The curvature of the energy in N for the spin-3/2 XXZ model on a trigonal bipyramid

The bonds ⟨ij⟩ are 1–2, 1–3, 1–4, 1–5, 2–3, 2–4, 2–5, 3–4, 3–5. H = Σ J [Δ SᵢᶻSⱼᶻ − SᵢˣSⱼˣ − SᵢʸSⱼʸ], in the sector whose total Sᶻ is N below its maximum. With E(N) the lowest eigenvalue, is G = E(N + 1) + E(N − 1) − 2E(N) positive?
  (a) N = 2; J = 8 on 1–2, 1–3, 2–3 and 4 elsewhere; Δ = 2
  (b) N = 2; J = 4; Δ = 0

Bounds are rounded outwards (lower ones down, upper ones up). Percentages come from the rounded numbers as printed.

(a) Take N = 1. Label each site by its number m of steps down from Sᶻ = 3/2, and write each coefficient as ψ times the root of the product of the binomial coefficients C(3, m). No off-diagonal element is positive, so by Perron–Frobenius some ground state is nonnegative and has every symmetry. Up to the site permutations (1 2 3), (1 2) and (4 5), the amplitudes (with their weights) are ψ₁ on 10000 (9), ψ₂ on 00010 (6). The weight w counts the configurations that share an amplitude, times that product. H is symmetric for the squared norm Σ wψ², and ⟨H⟩ = Σ wψ(Hψ)/Σ wψ². On the amplitudes, H acts as
  (Hψ)₁ = 120ψ₁ − 12ψ₂
  (Hψ)₂ = −18ψ₁ + 180ψ₂
For any positive ψ, the lowest level is a weighted average of the entry-by-entry ratios Hψ/ψ, as the overlap of ψ with that nonnegative ground state shows. So the least ratio is a lower bound (Barta), while ⟨H⟩ is an upper bound. ψ = (7, 2) gives Hψ = (816, 234), with ratios of about 116.57, 117. The least gives E(1) ≥ 816/7 ≥ 116.5714, and ⟨H⟩ = (51408 + 2808)/(441 + 24) ≤ 116.5936.

Take N = 2. The amplitudes (with their weights) are ψ₁ on 20000 (9), ψ₂ on 11000 (27), ψ₃ on 10010 (54), ψ₄ on 00020 (6), ψ₅ on 00011 (9). Now
  (Hψ)₁ = 72ψ₁ − 48ψ₂ − 24ψ₃
  (Hψ)₂ = −16ψ₁ + 64ψ₂ − 24ψ₃
  (Hψ)₃ = −4ψ₁ − 12ψ₂ + 92ψ₃ − 4ψ₄ − 6ψ₅
  (Hψ)₄ = −36ψ₃ + 144ψ₄
  (Hψ)₅ = −36ψ₃ + 144ψ₅
ψ = (40, 28, 9, 3, 3) gives Hψ = (1320, 936, 302, 108, 108), with ratios of about 33, 33.43, 33.56, 36, 36. The least gives E(2) ≥ 33, and ⟨H⟩ = (475200 + 707616 + 146772 + 1944 + 2916)/(14400 + 21168 + 4374 + 54 + 81) ≤ 33.2972.

Take N = 3. The amplitudes (with their weights) are ψ₁ on 30000 (3), ψ₂ on 21000 (54), ψ₃ on 20010 (54), ψ₄ on 11100 (27), ψ₅ on 11010 (162), ψ₆ on 10020 (54), ψ₇ on 10011 (81), ψ₈ on 00030 (2), ψ₉ on 00021 (18). Now
  (Hψ)₁ = −72ψ₂ − 36ψ₃
  (Hψ)₂ = −4ψ₁ + 4ψ₂ − 12ψ₃ − 24ψ₄ − 24ψ₅
  (Hψ)₃ = −2ψ₁ − 12ψ₂ + 52ψ₃ − 48ψ₅ − 8ψ₆ − 12ψ₇
  (Hψ)₄ = −48ψ₂ + 48ψ₄ − 36ψ₅
  (Hψ)₅ = −8ψ₂ − 16ψ₃ − 6ψ₄ + 44ψ₅ − 8ψ₆ − 12ψ₇
  (Hψ)₆ = −8ψ₃ − 24ψ₅ + 64ψ₆ − 2ψ₈ − 6ψ₉
  (Hψ)₇ = −8ψ₃ − 24ψ₅ + 64ψ₇ − 8ψ₉
  (Hψ)₈ = −54ψ₆ + 108ψ₈
  (Hψ)₉ = −18ψ₆ − 36ψ₇ + 108ψ₉
ψ = (35, 14, 6, 10, 4, 2, 2, 1, 1) gives Hψ = (−1224, −492, −158, −336, −132, −24, −24, 0, 0), with ratios of about −34.97, −35.14, −26.33, −33.6, −33, −12, −12, 0, 0. The least gives E(3) ≥ −246/7 ≥ −35.1429, and ⟨H⟩ = (−128520 − 371952 − 51192 − 90720 − 85536 − 2592 − 3888)/(3675 + 10584 + 1944 + 2700 + 2592 + 216 + 324 + 2 + 18) ≤ −33.2985.

Hence G ≥ −35.1429 + 116.5714 − 2·33.2972 = 14.8341 and G ≤ −33.2985 + 116.5936 − 2·33 = 17.2951, a range of 15% of the uncertified numerical value 16.414. So G > 0, and at any chemical potential μ strictly between −83.2742 and −68.4401, E − μN is lower at N = 2 than at 1 or 3.

(b) Take N = 1. Up to the site permutations (1 2 3), (1 2) and (4 5), the amplitudes (with their weights) are ψ₁ on 10000 (9), ψ₂ on 00010 (6). Now
  (Hψ)₁ = −12ψ₁ − 12ψ₂
  (Hψ)₂ = −18ψ₁
ψ = (17, 14) gives Hψ = (−372, −306), with ratios of about −21.88, −21.86. The least gives E(1) ≥ −372/17 ≥ −21.8824, and ⟨H⟩ = (−56916 − 25704)/(2601 + 1176) ≤ −21.8745.

Take N = 2. The amplitudes (with their weights) are ψ₁ on 20000 (9), ψ₂ on 11000 (27), ψ₃ on 10010 (54), ψ₄ on 00020 (6), ψ₅ on 00011 (9). Now
  (Hψ)₁ = −24ψ₂ − 24ψ₃
  (Hψ)₂ = −8ψ₁ − 12ψ₂ − 24ψ₃
  (Hψ)₃ = −4ψ₁ − 12ψ₂ − 12ψ₃ − 4ψ₄ − 6ψ₅
  (Hψ)₄ = −36ψ₃
  (Hψ)₅ = −36ψ₃
ψ = (13, 12, 10, 9, 9) gives Hψ = (−528, −488, −406, −360, −360), with ratios of about −40.62, −40.67, −40.6, −40, −40. The least gives E(2) ≥ −122/3 ≥ −40.6667, and ⟨H⟩ = (−61776 − 158112 − 219240 − 19440 − 29160)/(1521 + 3888 + 5400 + 486 + 729) = −6774/167 ≤ −40.5628.

Take N = 3. The amplitudes (with their weights) are ψ₁ on 30000 (3), ψ₂ on 21000 (54), ψ₃ on 20010 (54), ψ₄ on 11100 (27), ψ₅ on 11010 (162), ψ₆ on 10020 (54), ψ₇ on 10011 (81), ψ₈ on 00030 (2), ψ₉ on 00021 (18). Now
  (Hψ)₁ = −36ψ₂ − 36ψ₃
  (Hψ)₂ = −2ψ₁ − 14ψ₂ − 12ψ₃ − 12ψ₄ − 24ψ₅
  (Hψ)₃ = −2ψ₁ − 12ψ₂ − 24ψ₅ − 8ψ₆ − 12ψ₇
  (Hψ)₄ = −24ψ₂ − 36ψ₅
  (Hψ)₅ = −8ψ₂ − 8ψ₃ − 6ψ₄ − 12ψ₅ − 8ψ₆ − 12ψ₇
  (Hψ)₆ = −8ψ₃ − 24ψ₅ − 12ψ₆ − 2ψ₈ − 6ψ₉
  (Hψ)₇ = −8ψ₃ − 24ψ₅ − 12ψ₇ − 8ψ₉
  (Hψ)₈ = −54ψ₆
  (Hψ)₉ = −18ψ₆ − 36ψ₇
ψ = (32, 27, 23, 25, 21, 19, 19, 19, 19) gives Hψ = (−1800, −1522, −1272, −1404, −1182, −1068, −1068, −1026, −1026), with ratios of about −56.25, −56.37, −55.30, −56.16, −56.29, −56.21, −56.21, −54, −54. The least gives E(3) ≥ −1522/27 ≥ −56.3704, and ⟨H⟩ = (−172800 − 2219076 − 1579824 − 947700 − 4021164 − 1095768 − 1643652 − 38988 − 350892)/(3072 + 39366 + 28566 + 16875 + 71442 + 19494 + 29241 + 722 + 6498) ≤ −56.0669.

Hence G ≥ −56.3704 − 21.8824 − 2·(−40.5628) = 2.8728 and G ≤ −56.0669 − 21.8745 − 2·(−40.6667) = 3.392, a range of 16% of the numerical value 3.182. So G > 0, and at any chemical potential μ strictly between −18.6804 and −15.8076, E − μN is lower at N = 2 than at 1 or 3.